Glauber dynamics of a lattice gas on the two-leg ladder

Every site of the two-leg ladder (each site has 2 leg bonds and 1 rung bond) has a particle (●) or none (○). A configuration's weight has a factor 3 per leg bond with both ends occupied, 1/3 per rung bond with both ends occupied and 1/2 per particle. At rate 1 each site is redrawn given the rest. Bound the generator's least nonzero decay rate Δ, for all large periodic systems whose length is a multiple of 6 cells.

All bounds and ranges are rounded outwards (lower limits down, upper ones up). The percentage width comes from the printed bounds.

Dobrushin's bound. A one-site difference between two coupled copies heals at rate 1. It spreads to a neighbour no faster than its influence, the total variation by which it changes that neighbour's law. So Δ ≥ 1 − Σ influence. Throughout, outside neighbours are treated as independent, even if shared or adjacent, which only adds cases. A site's law, as one neighbour (the partner) changes, with one row for each value of its odds:
other neighbours | odds ●:○ without the partner | P(●) if the partner is ●, ○ | influence
leg bond:
leg ●, rung ● | 1:2 | 3/5, 1/3 | 4/15
leg ●, rung ○ | 3:2 | 9/11, 3/5 | 12/55
leg ○, rung ● | 1:6 | 1/3, 1/7 | 4/21
rung bond:
leg ●● | 9:2 | 3/5, 9/11 | 12/55
leg ●○ | 3:2 | 1/3, 3/5 | 4/15
leg ○○ | 1:2 | 1/7, 1/3 | 4/21
Here 1 − (2·4/15 + 1·4/15) gives Δ ≥ 1/5.

Pairs. Minus the generator is a sum H of projectors hₓ = 1 − (conditional average over site x), which commute unless adjacent, so H² ≥ H + Σ{h,h′} over bonds. Also {h,h′} ≥ −c(h + h′), with c the two sites' maximal correlation given the rest. The largest distinct values:
bond | their odds without each other | joint weights | c²
leg | 1:2, 1:2 | [[3,2], [2,4]] | 8²/(5·6·5·6) = 16/225
rung | 3:2, 3:2 | [[3,6], [6,4]] | 24²/(9·10·9·10) = 16/225
So the largest c on each bond equals the largest influence, and this gains nothing on Dobrushin.

The coefficient of h may depend on the other sites, which h leaves alone. An exact check shows {h,h′} + ah + a′h′ ≥ 0 with these a, listed by the site's odds without its partner, for partner ●, ○:
leg bond: 1:2 → 0.26, 0.28; 3:2 → 0.26, 0.21; 1:6 → 0.19, 0.23
rung bond: 9:2 → 0.22, 0.23; 3:2 → 0.27, 0.27; 1:2 → 0.28, 0.18
Over its bonds, a site's a add up to 2·0.26 + 0.22 = 0.74 amid leg ●●, rung ●; 0.28 + 0.19 + 0.27 = 0.74 amid leg ●○, rung ●; 2·0.26 + 0.23 = 0.75 amid leg ●●, rung ○; 0.26 + 0.21 + 0.27 = 0.74 amid leg ●○, rung ○; 2·0.23 + 0.28 = 0.74 amid leg ○○, rung ●; 2·0.28 + 0.18 = 0.74 amid leg ○○, rung ○. The largest possible sum is 0.75, so Δ ≥ 0.25.

Clusters. A semidefinite program shares the products in H² among the bonds and the connected sets of k sites, so that each set's Σb{h,h′} + Σah is ≥ 0 for every boundary. Then Δ ≥ 1 − Σa, summed over the sets that contain a site.
k | shapes | boundary cases | Δ ≥ (each a constant) | Δ ≥ (each a depends on the neighbours) | unknowns in the latter | seconds
2 | 2 | 12 | 0.199 | 0.272 | 12 | 0.02
3 | 2 | 42 | 0.239 | 0.286 | 49 | 0.07
4 | 5 | 115 | 0.271 | 0.294 | 115 | 1
5 | 6 | 318 | 0.282 | 0.2976 | 248 | 22
Without the positive products of non-neighbours, k = 5 gives 0.292.

Upper bound. Δ ≤ ⟨H²⟩/⟨H⟩ for any test function. Take Σεₓuₓ, with u = 1, 0 on ●, ○ and ε changing sign across rung bonds only. With dₓ = hₓuₓ, the ratio is 1 + 2Σ_bonds Re(ε*ε′)⟨dd′⟩/Σ_sites |ε|²⟨d²⟩. Each average lies between its extremes over all boundary conditions of a surrounding patch:
patch | ⟨d²⟩ | ⟨dd′⟩ leg | ⟨dd′⟩ rung | Δ ≤
6 sites (0.01 s) | 0.187 to 0.203 | −0.0489 to −0.0409 | 0.0441 to 0.0476 | 0.380
10 sites (0.01 s) | 0.195 to 0.2 | −0.0466 to −0.0445 | 0.0457 to 0.0462 | 0.327
14 sites (0.03 s) | 0.197 to 0.199 | −0.0461 to −0.0454 | 0.04586 to 0.04595 | 0.314
20 sites (1 s) | 0.1976 to 0.198 | −0.04585 to −0.04574 | 0.0459 to 0.04591 | 0.3062
Per cell, the last is 1 + (−4·0.04574 − 2·0.0459)/(2·0.198). So 0.2976 ≤ Δ ≤ 0.3062, a width of 2.8% of the upper bound.